11 repelling beads joined by 10 springs into a star with arms of 3, 3 and 4 springs

Classical beads a to k move in three dimensions. Each of the springs ab, bc, cd, de, dh, ef, fg, hi, ij, jk has the energy r²/2, and each of the 55 pairs of beads adds 1/r, r being their distance. Springs can cross. Enclose the lowest energy E₀.

Bounds are rounded outwards (lower ones down, upper ones up), the best c down, and energies in other dimensions up. Gaps come from the printed bounds.

For any w > 0, 1/r ≥ m(w) − wr²/2 with m = (3/2)w^(1/3), and equality at w = 1/r³. Giving each pair a weight w leaves Σ m(w) plus a quadratic form in the positions, with the matrix Ω = L − L(w), where L is the springs' graph Laplacian and L(w) that of the weights. So Ω ⪰ 0 proves E₀ ≥ Σ m(w).

Equal weights. The degrees are 1, 2, 2, 3, 2, 2, 1, 2, 2, 2, 1, and det(λ − L) = λ(λ³ − 5λ² + 6λ − 1)(λ⁷ − 15λ⁶ + 89λ⁵ − 266λ⁴ + 421λ³ − 338λ² + 118λ − 11). Its lowest nonzero root, 0.14104, must cover the eigenvalue 11w of L(w), so w = 0.01282 (rounded down) and E₀ ≥ 19.30.

Paths. There are 10, 10, 10, 10, 8, 5, 2 pairs at graph distances D = 1, 2, 3, 4, 5, 6, 7. Try w = c/D³. By Cauchy–Schwarz a pair's r² is at most D times the sum of r² along a shortest path, so it loads each spring there by c/D², shared equally among such paths. The loads, divided by c, are
dh: 1 + 3/4 + 5/9 + 7/16 + 6/25 + 4/36 + 2/49 = 3.135
cd de: 1 + 3/4 + 5/9 + 6/16 + 5/25 + 3/36 + 1/49 = 2.9843
hi: 1 + 2/4 + 4/9 + 5/16 + 6/25 + 4/36 + 2/49 = 2.6489
bc ef: 1 + 2/4 + 3/9 + 4/16 + 4/25 + 3/36 + 1/49 = 2.3471
ij: 1 + 2/4 + 2/9 + 3/16 + 4/25 + 4/36 + 2/49 = 2.2216
ab fg: 1 + 1/4 + 1/9 + 2/16 + 2/25 + 2/36 + 1/49 = 1.6421
jk: 1 + 1/4 + 1/9 + 1/16 + 2/25 + 2/36 + 2/49 = 1.6
Loads up to 1 keep Ω ⪰ 0, so c ≈ 0.3190. The unrounded c gives m ≈ 1.0249, 0.5124, 0.3416, 0.2562, 0.2050, 0.1708, 0.1464 and E₀ ≥ 24.13. Testing Ω directly allows c = 0.4108, for 26.26.

Free weights. E is convex in the Gram matrix of the beads, so its minimum in 10 dimensions is easy to find, and its unrounded distances give the best w, here rounded down.
pairs | D | r | w | m
ab fg | 1 | 1.153 | 0.651 | 1.3000
bc ef | 1 | 1.341 | 0.414 | 1.1180
cd de | 1 | 1.498 | 0.297 | 1.0008
dh | 1 | 1.538 | 0.274 | 0.9743
hi | 1 | 1.409 | 0.357 | 1.0641
ij | 1 | 1.307 | 0.447 | 1.1469
jk | 1 | 1.144 | 0.668 | 1.3112
ac eg | 2 | 2.494 | 0.0644 | 0.6012
bd df | 2 | 2.839 | 0.0437 | 0.5283
ce | 2 | 2.545 | 0.0606 | 0.5892
ch eh | 2 | 2.654 | 0.0534 | 0.5649
di | 2 | 2.948 | 0.039 | 0.5087
hj | 2 | 2.717 | 0.0498 | 0.5519
ik | 2 | 2.451 | 0.0679 | 0.6119
ad dg | 3 | 3.992 | 0.0157 | 0.3756
be cf | 3 | 3.745 | 0.019 | 0.4003
bh fh | 3 | 3.883 | 0.017 | 0.3857
ci ei | 3 | 3.949 | 0.0162 | 0.3795
dj | 3 | 4.255 | 0.0129 | 0.3518
hk | 3 | 3.860 | 0.0173 | 0.3879
ae cg | 4 | 4.836 | 0.00884 | 0.3102
ah gh | 4 | 4.988 | 0.00805 | 0.3006
bf | 4 | 4.805 | 0.00901 | 0.3121
bi fi | 4 | 5.066 | 0.00769 | 0.2961
cj ej | 4 | 5.204 | 0.00709 | 0.2882
dk | 4 | 5.399 | 0.00635 | 0.2778
af bg | 5 | 5.808 | 0.0051 | 0.2582
ai gi | 5 | 6.101 | 0.0044 | 0.2458
bj fj | 5 | 6.248 | 0.0041 | 0.2401
ck ek | 5 | 6.319 | 0.00396 | 0.2373
ag | 6 | 6.744 | 0.00326 | 0.2224
aj gj | 6 | 7.227 | 0.00264 | 0.2073
bk fk | 6 | 7.317 | 0.00255 | 0.2049
ak gk | 7 | 8.256 | 0.00177 | 0.1814
Ω has the diagonal 0.235, 0.827, 1.056, 1.955, 1.056, 0.827, 0.235, 1.145, 1.033, 0.795, 0.224, and exact elimination finds only the positive pivots 0.235, 0.308, 0.258, 0.540, 0.621, 0.399, 0.0009, 0.246, 0.159, 0.01. So E₀ ≥ 27.159. Weights of 14 digits (0.01 s) give 27.172140, and with the best of 150 descents in 3D,
27.172140 ≤ E₀ ≤ 27.172141.

Relative to the upper bound, the gap is 29% with equal weights, 11% with paths, 3.4% with the best c and under 0.0001% with free weights. The relaxed optimum spans 2 dimensions (numerically), with Σx² = 70.8, 37.5 along its principal axes. In a ground state the form ½ Σ Ω_ij x_i·x_j of the 14-digit weights can't exceed their gap, 1×10⁻⁶. Past its lowest 3, the eigenvalues of that Ω exceed 0.12, so the squared distances from a plane sum to at most 2×10⁻⁵. In 1D the best found is 37.022.